Seven s and d bosons between the U(5), O(6) and SU(3) limits: the lowest L = 0 level

In the interacting boson model of a nucleus, seven bosons occupy one s and five d states. With n_d the number of d bosons, d̃_m = (−1)^m d_(−m) and T_k = [d† × d̃] coupled to rank k,
H = 5 n_d − Q·Q − n_d², Q = d†s + s†d̃ − 0.8 (√7/2) T₂,
in units of the quadrupole strength. Bound E, the lowest energy with angular momentum L = 0.

After allowing for any numerical error, bounds are rounded outwards (lower ones down, upper ones up), and gaps come from the printed numbers. In the pair matrices, diagonal elements are rounded down, and the others away from zero.

Q = 0.2 Q′ + 0.8 Q″ mixes generators of O(6) and SU(3), so Q·Q = 0.2 Q′·Q′ + 0.8 Q″·Q″ − 0.28 T₂·T₂. In the labels σ of O(6) and τ of O(5), Q′·Q′ = σ(σ + 4) − τ(τ + 3), while Q″·Q″ = C/2 − 3L(L + 1)/8 with the SU(3) Casimir C = λ² + μ² + λμ + 3λ + 3μ, and T₂·T₂ = [4n_d(n_d + 5) − 4τ(τ + 3) + L(L + 1)]/14. So at L = 0, H = f − 0.2 σ(σ + 4) − 0.4 C, with f = 5.4 n_d − 0.92 n_d² + 0.12 τ(τ + 3), and E is at least the sum of the parts' minima. This L allows τ = 0, 3, 6 with n_d = τ, τ + 2, …, and f is least at n_d = 7, τ = 3. With σ ≤ 7 and C ≤ 14·17 (at λ = 14, μ = 0), E ≥ −5.12 − 15.4 − 95.2 ≥ −115.72. The first two parts both conserve τ, and together are tridiagonal in n_d, since σ(σ + 4) = 7·11 − P†P with P = d̃·d̃ − s². At τ = 3 the diagonal is (−2.92, −4.44, −10.12) and the off-diagonal −0.2·(√264, √104), with no eigenvalue below −10.93. Next, τ = 0 has none below −10.55 and τ = 6 none below −9.64. So E ≥ −10.93 − 95.2 ≥ −106.13.

H is also a sum over 21 pairs, once one-body terms are shared among 6 partners. On the pair states (s², d²) of spin 0, (sd, d²) of spin 2 and d² of spin 4, the pair Hamiltonian, rounded so that its lowest eigenvalues can only fall, is [−1.6667, −4.4722; −4.4722, −3.6134], [−2.52, 2.9934; 2.9934, −0.8934] and −2.0134, with lowest eigenvalues ≥ −7.217, −4.8087 and −2.0134. So E ≥ 21·(−7.217) ≥ −151.56. Fixing ⟨L·L⟩ = 0 gives −114.54. That optimum is no state, since its unrounded moments give ⟨|d†s − s†d̃|²⟩ ≈ −47 and ⟨T₃·T₃⟩ ≈ −10.

Squares of one-body operators can't be negative, so they can be subtracted from H first, as can any multiple of L·L, which vanishes in this sector. The best choice, rounded, is O₁†·O₁ + 0.2931 L·L, with O₁ = −0.354 d†s + 0.509 s†d̃ + 0.066 (√7/2) T₂. The pair matrices become [−1.8756, −3.6664; −3.6664, −0.7865], [−3.3464, 2.9742; 2.9742, 0.1934] and −5.0376, with lowest eigenvalues ≥ −5.0377, −5.0375 and −5.0376. So E ≥ 21·(−5.0377) ≥ −105.80. Unrounded, the bound is −105.79. Reoptimized, it falls to −108.25 without the squares of rank 2, while any other one kind can be left out to these digits.

The lowest L = 0 states of the three symmetry limits, and diagonalization (72 states), give upper bounds. The relaxations' moments are uncertified.
source | bound on E | ⟨n_d⟩ | ⟨n_d²⟩ | ⟨Q·Q⟩
U(5) vibrator | ≤ −34.99 | 0 | 0 | 35.00
O(6) γ-soft rotor | ≤ −79.95 | 2.63 | 9.00 | 84.08
SU(3) rotor | ≤ −103.86 | 4.31 | 20.36 | 105.04
diagonalization | ≤ −103.96 | 4.32 | 20.64 | 104.90
with squares (20 ms) | ≥ −105.79 | 4.30 | 22.20 | 105.09
pairs and L·L (20 ms) | ≥ −114.54 | 4.12 | 28.87 | 106.28
So −105.79 ≤ E ≤ −103.96, with the lower bound from the unrounded squares, which aren't printed. Relative to the quadrupole energy 104.90, the gaps are 11% for the separate Casimirs, 2.1% for the tridiagonal bound, 10% for pairs with ⟨L·L⟩ fixed and 1.7% with squares.

Two lower bounds and the upper bound, for even L up to 8:
L | tridiagonal | with squares | E ≤
0 | −106.13 | −105.79 | −103.96
2 | −107.56 | −104.03 | −101.93
4 | −103.08 | −99.92 | −97.29
6 | −96.04 | −93.45 | −90.19
8 | −86.44 | −84.59 | −80.85
E(2) − E(0) lies between −0.07 and 3.86, so these bounds don't order the two.